Ground-state bootstrap of a ring of quartic oscillators

On the whole of ℝ⁴, with ħ = 1, H = ½(p_x² + p_y² + p_z² + p_w²) + V and
  V = 0.5(x⁴ + y⁴ + z⁴ + w⁴) + [(x² − w²)² + (x² − y²)² + (y² − z²)² + (z² − w²)²] + 0.1(x + y + z + w).
Bound the ground energy E₀ on both sides.

Bounds, including derived ones, are rounded outwards (lower ones down, upper ones up). Widths, growth factors and percentages come from the printed numbers, and keep two significant digits.

Expanded, V = 2.5x⁴ − 2x²y² − 2x²w² + 2.5y⁴ − 2y²z² + 2.5z⁴ − 2z²w² + 2.5w⁴ + 0.1x + 0.1y + 0.1z + 0.1w. The ground state is invariant under (y, w) → (w, y), (x, z) → (z, x) and (x, y, z, w) → (y, x, w, z). The partial derivatives of V are
  V_x = 10x³ − 4xy² − 4xw² + 0.1
  V_y = −4x²y + 10y³ − 4yz² + 0.1
  V_z = −4y²z + 10z³ − 4zw² + 0.1
  V_w = −4x²w − 4z²w + 10w³ + 0.1
Stationarity, ⟨[H, O]⟩ = 0, gives
  O = xp_x: ⟨p_x²⟩ = 10⟨x⁴⟩ − 4⟨x²y²⟩ − 4⟨x²w²⟩ + 0.1⟨x⟩
  O = p_x: 10⟨x³⟩ − 4⟨xy²⟩ − 4⟨xw²⟩ + 0.1 = 0
So E₀ = ⟨ε⟩, with ε = 7.5x⁴ − 6x²y² − 6x²w² + 7.5y⁴ − 6y²z² + 7.5z⁴ − 6z²w² + 7.5w⁴ + 0.15x + 0.15y + 0.15z + 0.15w.

Every state has ⟨O†O⟩ ≥ 0, and the ground state also has ⟨O†[H, O]⟩ ≥ 0, as O cannot lower its energy. For O = ∂_x + W, with a polynomial W, these are ⟨P⟩ ≥ 0 and ⟨N⟩ ≥ 0, where
  P = xV_x + W² − W_x, N = ½V_xx − 2WV_x + 0.5|∇W|², and likewise in the other variables.

From below:
  O = ∂_x + x − 0.1x²: P₁ = 10.01x⁴ − 4x²y² − 4x²w² − 0.2x³ + x² + 0.3x − 1
  O = ∂_y + y − 0.1y²: P₂ = −4x²y² + 10.01y⁴ − 4y²z² − 0.2y³ + y² + 0.3y − 1
  O = ∂_z + z − 0.1z²: P₃ = −4y²z² + 10.01z⁴ − 4z²w² − 0.2z³ + z² + 0.3z − 1
  O = ∂_w + w − 0.1w²: P₄ = −4x²w² − 4z²w² + 10.01w⁴ − 0.2w³ + w² + 0.3w − 1
  ε − 0.5P₁ − 0.5P₂ − 0.5P₃ − 0.5P₄ = 2.495x⁴ − 2x²y² − 2x²w² + 2.495y⁴ − 2y²z² + 2.495z⁴ − 2z²w² + 2.495w⁴ + 0.1x³ + 0.1y³ + 0.1z³ + 0.1w³ − 0.5x² − 0.5y² − 0.5z² − 0.5w² + 2
This is 1.26 plus a sum of squares, whose exact Gram matrix has size 9.
Hence E₀ ≥ 1.26.

From above:
  O = ∂_x + 4.9x: N₅ = −98x⁴ + 39.2x²y² + 39.2x²w² + 15x² − 2y² − 2w² − 0.98x + 12.005
  O = ∂_y + 4.9y: N₆ = 39.2x²y² − 98y⁴ + 39.2y²z² − 2x² + 15y² − 2z² − 0.98y + 12.005
  O = ∂_z + 4.9z: N₇ = 39.2y²z² − 98z⁴ + 39.2z²w² − 2y² + 15z² − 2w² − 0.98z + 12.005
  O = ∂_w + 4.9w: N₈ = 39.2x²w² + 39.2z²w² − 98w⁴ − 2x² − 2z² + 15w² − 0.98w + 12.005
  −ε − 0.1N₅ − 0.1N₆ − 0.1N₇ − 0.1N₈ = 2.3x⁴ − 1.84x²y² − 1.84x²w² + 2.3y⁴ − 1.84y²z² + 2.3z⁴ − 1.84z²w² + 2.3w⁴ − 1.1x² − 1.1y² − 1.1z² − 1.1w² − 0.052x − 0.052y − 0.052z − 0.052w − 4.802
This is −7.8 plus a sum of squares, whose exact Gram matrix has size 9.
Hence E₀ ≤ 7.8.

Give weight 1 to x, y, z and w and weight 2 to each momentum. Both conditions, for all O up to a total weight, and stationarity, for products of two such O, form a semidefinite program in the moments. Its least and greatest ⟨H⟩ bound E₀, and its duals are checked exactly. The width between the bounds is relative to the zero-point energy, E₀ − min V ≈ 3.31.

constraints | free moments | lower | upper | width | seconds
⟨V⟩ with position moments only | 16 | −0.1106 | none | — | 0.04
weight 2, without ⟨O†[H, O]⟩ ≥ 0 | 15 | 1.49 | none | — | 0.05
weight 2 (19 operators) | 22 | 1.49 | 7.42 | 1.8 | 0.09
weight 3 (55 operators) | 74 | 3.169 | 3.50 | 0.10 | 0.7
weight 4 (140 operators) | 174 | 3.19582 | 3.2065 | 0.0032 | 7

Trial states give E₀ ≤ 3.213 (Hartree product) and E₀ ≤ 3.19649 (15 oscillator states a variable). The bootstrap's upper bound passes the first at weight 4.

With constraints left out at weight 3, each bound's distance from the opposite end of the best interval, [3.19582, 3.19649], grows by the factor in brackets:

restriction | lower | upper
momenta appear in no product | 3.150 (×1.7) | 7.42 (×14)
no O above weight 2 mixes variables | 3.03 (×6.1) | 3.70 (×1.7)
⟨O†O⟩ only without momenta | 0.33 (×100) | 6.78 (×12)
⟨O†[H, O]⟩ ≥ 0 only to weight 2, stationarity kept | 1.49 (×62) | 7.42 (×14)
⟨O†O⟩ only to weight 2 | 1.49 (×62) | 7.25 (×13)

The same constraints bound other means. The further columns are uncertified.

mean of | certified at weight 3 | a loose optimum at weight 2, without ⟨O†[H, O]⟩ ≥ 0 | Hartree product state
x | [−0.059, 0.007] | −0.0091 | −0.024
x² | [0.227, 0.273] | 0.50 | 0.24
xy | [−0.016, 0.017] | 0.00025 | 0.00057
yw | [−0.027, 0.029] | 0 within 10⁻⁴ | 0.00057
x⁴ | [0.155, 0.211] | 0.25 | 0.16
p_x² | [1.05, 1.17] | 0.50 | 1.07

The covariance of x and y is in [−0.020, 0.018], which leaves its sign open. The variance of x is at least 0.223, so the dipole sum rule makes its polarizability at least 4 × 0.223² ≥ 0.198. A Gaussian with variances 0.22, 0.22, 0.22 and 0.22, centred at (−0.02, −0.02, −0.02, −0.02), gives E₀ ≤ 3.334, above the best upper bound by 4.2% of the zero-point energy.